A ground-state mean from energy bounds: a compass model in a field on a star with three arms

Each site has a spin ½ with Pauli matrices X, Y, Z, and a string is a product of these. Enclose ⟨O⟩ in any ground state, for
  (a) H = −2Z₁Z₂ − 2Y₁Y₃ − 2X₁X₄ − Y₁ − Y₂ − Y₃ − Y₄
    O = X₁X₄
  (b) H = −4Y₁Y₂ − 4X₁X₃ − 4Z₁Z₄ − X₁ − X₂ − X₃ − X₄
    O = X₁X₃
  (c) H = −2X₁X₂ − 2Y₁Y₃ − 2Z₁Z₄ − X₁ − X₂ − X₃ − X₄ − Z₁ − Z₂ − Z₃ − Z₄
    O = X₁ + X₂ + X₃ + X₄

Bounds are rounded outwards (lower ones down, upper ones up). Percentages come from the rounded numbers as printed.

(a) For an upper bound, take these blocks side by side (unnormalized, with Z = 1 on ↑):
  −2i|↑↑↑⟩ + 3|↑↑↓⟩ + |↑↓↑⟩ + 2i|↑↓↓⟩ + 2|↓↑↑⟩ + i|↓↑↓⟩ + 3i|↓↓↑⟩ − 2|↓↓↓⟩ on sites 1, 2 and 4, with ⟨Y₁⟩ = 7/9, ⟨Y₂⟩ = ⟨Y₄⟩ = 8/9, ⟨X₁X₄⟩ = ⟨Z₁Z₂⟩ = 4/9
  |↑⟩ + i|↓⟩ on site 3, with ⟨Y₃⟩ = 1
A term's mean is the product of its parts' means in the blocks. This gives ⟨H⟩ = −2·(4/9) − 2·(7/9) − 2·(4/9) − 7/9 − 8/9 − 1 − 8/9 = −62/9 ≤ −6.8888.

If K = H + λO has ⟨K⟩ ≥ L in every state, then in a ground state λ⟨O⟩ is at least L minus the trial energy.

For λ = 1/2, K = −2Z₁Z₂ − 2Y₁Y₃ − (3/2)X₁X₄ − Y₁ − Y₂ − Y₃ − Y₄. On any set of mutually anticommuting strings P, Σ⟨P⟩² ≤ 1, because the operator Σ⟨P⟩P has the mean Σ⟨P⟩² and squares to that same number. These inequalities can be added with weights. The weighted sets
  1 × {Z₁Z₂, Y₂}
  1 × {Y₃}
  2 × {Z₁Z₂, Y₁Y₃, X₁X₄}
  1 × {Z₁Z₂, X₁X₄, Y₁}
  1 × {X₁X₄, Y₄}
add up to 4⟨Z₁Z₂⟩² + 2⟨Y₁Y₃⟩² + 4⟨X₁X₄⟩² + ⟨Y₁⟩² + ⟨Y₂⟩² + ⟨Y₃⟩² + ⟨Y₄⟩² ≤ 6. By Cauchy–Schwarz, with each squared coupling divided by its coefficient in that sum,
  ⟨K⟩² ≤ 6·(4/4 + 4/2 + (9/4)/4 + 1 + 1 + 1 + 1) = 363/8,
so ⟨O⟩ ≥ (−√(363/8) + 62/9)/(1/2) ≥ 0.305.

For λ = −1/2, K = −2Z₁Z₂ − 2Y₁Y₃ − (5/2)X₁X₄ − Y₁ − Y₂ − Y₃ − Y₄. The weighted sets
  3 × {Z₁Z₂, Y₂}
  3 × {Y₃}
  7 × {Z₁Z₂, Y₁Y₃, X₁X₄}
  4 × {Z₁Z₂, X₁X₄, Y₁}
  3 × {X₁X₄, Y₄}
add up to 14⟨Z₁Z₂⟩² + 7⟨Y₁Y₃⟩² + 14⟨X₁X₄⟩² + 4⟨Y₁⟩² + 3⟨Y₂⟩² + 3⟨Y₃⟩² + 3⟨Y₄⟩² ≤ 20. By Cauchy–Schwarz,
  ⟨K⟩² ≤ 20·(4/14 + 4/7 + (25/4)/14 + 1/4 + 1/3 + 1/3 + 1/3) = 715/14,
so ⟨O⟩ ≤ (√(715/14) − 62/9)/(1/2) ≤ 0.516.

Hence 0.305 ≤ ⟨O⟩ ≤ 0.516, which is 11% of [−1, 1]. Numerically (uncertified) ⟨O⟩ ≈ 0.408.

(b) For an upper bound, take these blocks side by side:
  2|↑↑↑⟩ + |↑↑↓⟩ + 3|↑↓↑⟩ + 2|↑↓↓⟩ + 2|↓↑↑⟩ + 3|↓↑↓⟩ + |↓↓↑⟩ + 2|↓↓↓⟩ on sites 1, 2 and 4, with ⟨X₁⟩ = 7/9, ⟨X₂⟩ = ⟨X₄⟩ = 8/9, ⟨Y₁Y₂⟩ = ⟨Z₁Z₄⟩ = 4/9
  |↑⟩ + |↓⟩ on site 3, with ⟨X₃⟩ = 1
This gives ⟨H⟩ = −4·(4/9) − 4·(7/9) − 4·(4/9) − 7/9 − 8/9 − 1 − 8/9 = −92/9 ≤ −10.2222.

For λ = 1, K = −4Y₁Y₂ − 3X₁X₃ − 4Z₁Z₄ − X₁ − X₂ − X₃ − X₄. The weighted sets
  2 × {Y₁Y₂, X₂}
  2 × {X₃}
  8 × {Y₁Y₂, X₁X₃, Z₁Z₄}
  3 × {Y₁Y₂, Z₁Z₄, X₁}
  2 × {Z₁Z₄, X₄}
add up to 13⟨Y₁Y₂⟩² + 8⟨X₁X₃⟩² + 13⟨Z₁Z₄⟩² + 3⟨X₁⟩² + 2⟨X₂⟩² + 2⟨X₃⟩² + 2⟨X₄⟩² ≤ 17. By Cauchy–Schwarz,
  ⟨K⟩² ≤ 17·(16/13 + 9/8 + 16/13 + 1/3 + 1/2 + 1/2 + 1/2) = 28747/312,
so ⟨O⟩ ≥ (−√(28747/312) + 92/9) ≥ 0.623.

For λ = −2, K = −4Y₁Y₂ − 6X₁X₃ − 4Z₁Z₄ − X₁ − X₂ − X₃ − X₄. The weighted sets
  1 × {Y₁Y₂, X₂}
  1 × {X₃}
  7 × {Y₁Y₂, X₁X₃, Z₁Z₄}
  1 × {Y₁Y₂, Z₁Z₄, X₁}
  1 × {Z₁Z₄, X₄}
add up to 9⟨Y₁Y₂⟩² + 7⟨X₁X₃⟩² + 9⟨Z₁Z₄⟩² + ⟨X₁⟩² + ⟨X₂⟩² + ⟨X₃⟩² + ⟨X₄⟩² ≤ 11. By Cauchy–Schwarz,
  ⟨K⟩² ≤ 11·(16/9 + 36/7 + 16/9 + 1 + 1 + 1 + 1) = 8800/63,
so ⟨O⟩ ≤ (√(8800/63) − 92/9)/2 ≤ 0.799.

Hence 0.623 ≤ ⟨O⟩ ≤ 0.799, which is 8.8% of [−1, 1]. Numerically ⟨O⟩ ≈ 0.728.

(c) For an upper bound, take these blocks side by side:
  2|↑↑⟩ + |↑↓⟩ + |↓↑⟩ on sites 1 and 3, with ⟨X₁⟩ = ⟨Z₁⟩ = ⟨X₃⟩ = ⟨Z₃⟩ = 2/3, ⟨Y₁Y₃⟩ = 1/3
  3|↑⟩ + 2|↓⟩ on site 2, with ⟨X₂⟩ = 12/13, ⟨Z₂⟩ = 5/13
  5|↑⟩ + |↓⟩ on site 4, with ⟨X₄⟩ = 5/13, ⟨Z₄⟩ = 12/13
This gives ⟨H⟩ = −2·(2/3)·(12/13) − 2·(1/3) − 2·(2/3)·(12/13) − 2/3 − 12/13 − 2/3 − 5/13 − 2/3 − 5/13 − 2/3 − 12/13 = −328/39 ≤ −8.4102.

For λ = 1/2, K = −2X₁X₂ − 2Y₁Y₃ − 2Z₁Z₄ − (1/2)X₁ − (1/2)X₂ − (1/2)X₃ − (1/2)X₄ − Z₁ − Z₂ − Z₃ − Z₄. The weighted sets
  3 × {X₂, Z₂}
  1 × {X₁X₂, Z₂}
  5 × {X₁X₂, Y₁Y₃, Z₁}
  4 × {Y₁Y₃, X₃, Z₃}
  4 × {X₄, Z₄}
  6 × {X₁X₂, Y₁Y₃, Z₁Z₄}
  3 × {Y₁Y₃, Z₁Z₄, X₁}
add up to 12⟨X₁X₂⟩² + 18⟨Y₁Y₃⟩² + 9⟨Z₁Z₄⟩² + 3⟨X₁⟩² + 3⟨X₂⟩² + 4⟨X₃⟩² + 4⟨X₄⟩² + 5⟨Z₁⟩² + 4⟨Z₂⟩² + 4⟨Z₃⟩² + 4⟨Z₄⟩² ≤ 26. By Cauchy–Schwarz,
  ⟨K⟩² ≤ 26·(4/12 + 4/18 + 4/9 + (1/4)/3 + (1/4)/3 + (1/4)/4 + (1/4)/4 + 1/5 + 1/4 + 1/4 + 1/4) = 3497/60,
so ⟨O⟩ ≥ (−√(3497/60) + 8.4102)/(1/2) ≥ 1.551.

For λ = −3/2, K = −2X₁X₂ − 2Y₁Y₃ − 2Z₁Z₄ − (5/2)X₁ − (5/2)X₂ − (5/2)X₃ − (5/2)X₄ − Z₁ − Z₂ − Z₃ − Z₄. The weighted sets
  4 × {X₂, Z₂}
  3 × {X₁X₂, Y₁Y₃, Z₁}
  4 × {Y₁Y₃, X₃, Z₃}
  3 × {X₄, Z₄}
  4 × {Y₁Y₃, Z₁Z₄, X₁}
  1 × {Z₁Z₄, X₄}
add up to 3⟨X₁X₂⟩² + 11⟨Y₁Y₃⟩² + 5⟨Z₁Z₄⟩² + 4⟨X₁⟩² + 4⟨X₂⟩² + 4⟨X₃⟩² + 4⟨X₄⟩² + 3⟨Z₁⟩² + 4⟨Z₂⟩² + 4⟨Z₃⟩² + 3⟨Z₄⟩² ≤ 19. By Cauchy–Schwarz,
  ⟨K⟩² ≤ 19·(4/3 + 4/11 + 4/5 + (25/4)/4 + (25/4)/4 + (25/4)/4 + (25/4)/4 + 1/3 + 1/4 + 1/4 + 1/3) = 41439/220,
so ⟨O⟩ ≤ (√(41439/220) − 8.4102)/(3/2) ≤ 3.543.

Hence 1.551 ≤ ⟨O⟩ ≤ 3.543, which is 25% of [−4, 4]. Numerically ⟨O⟩ ≈ 2.641.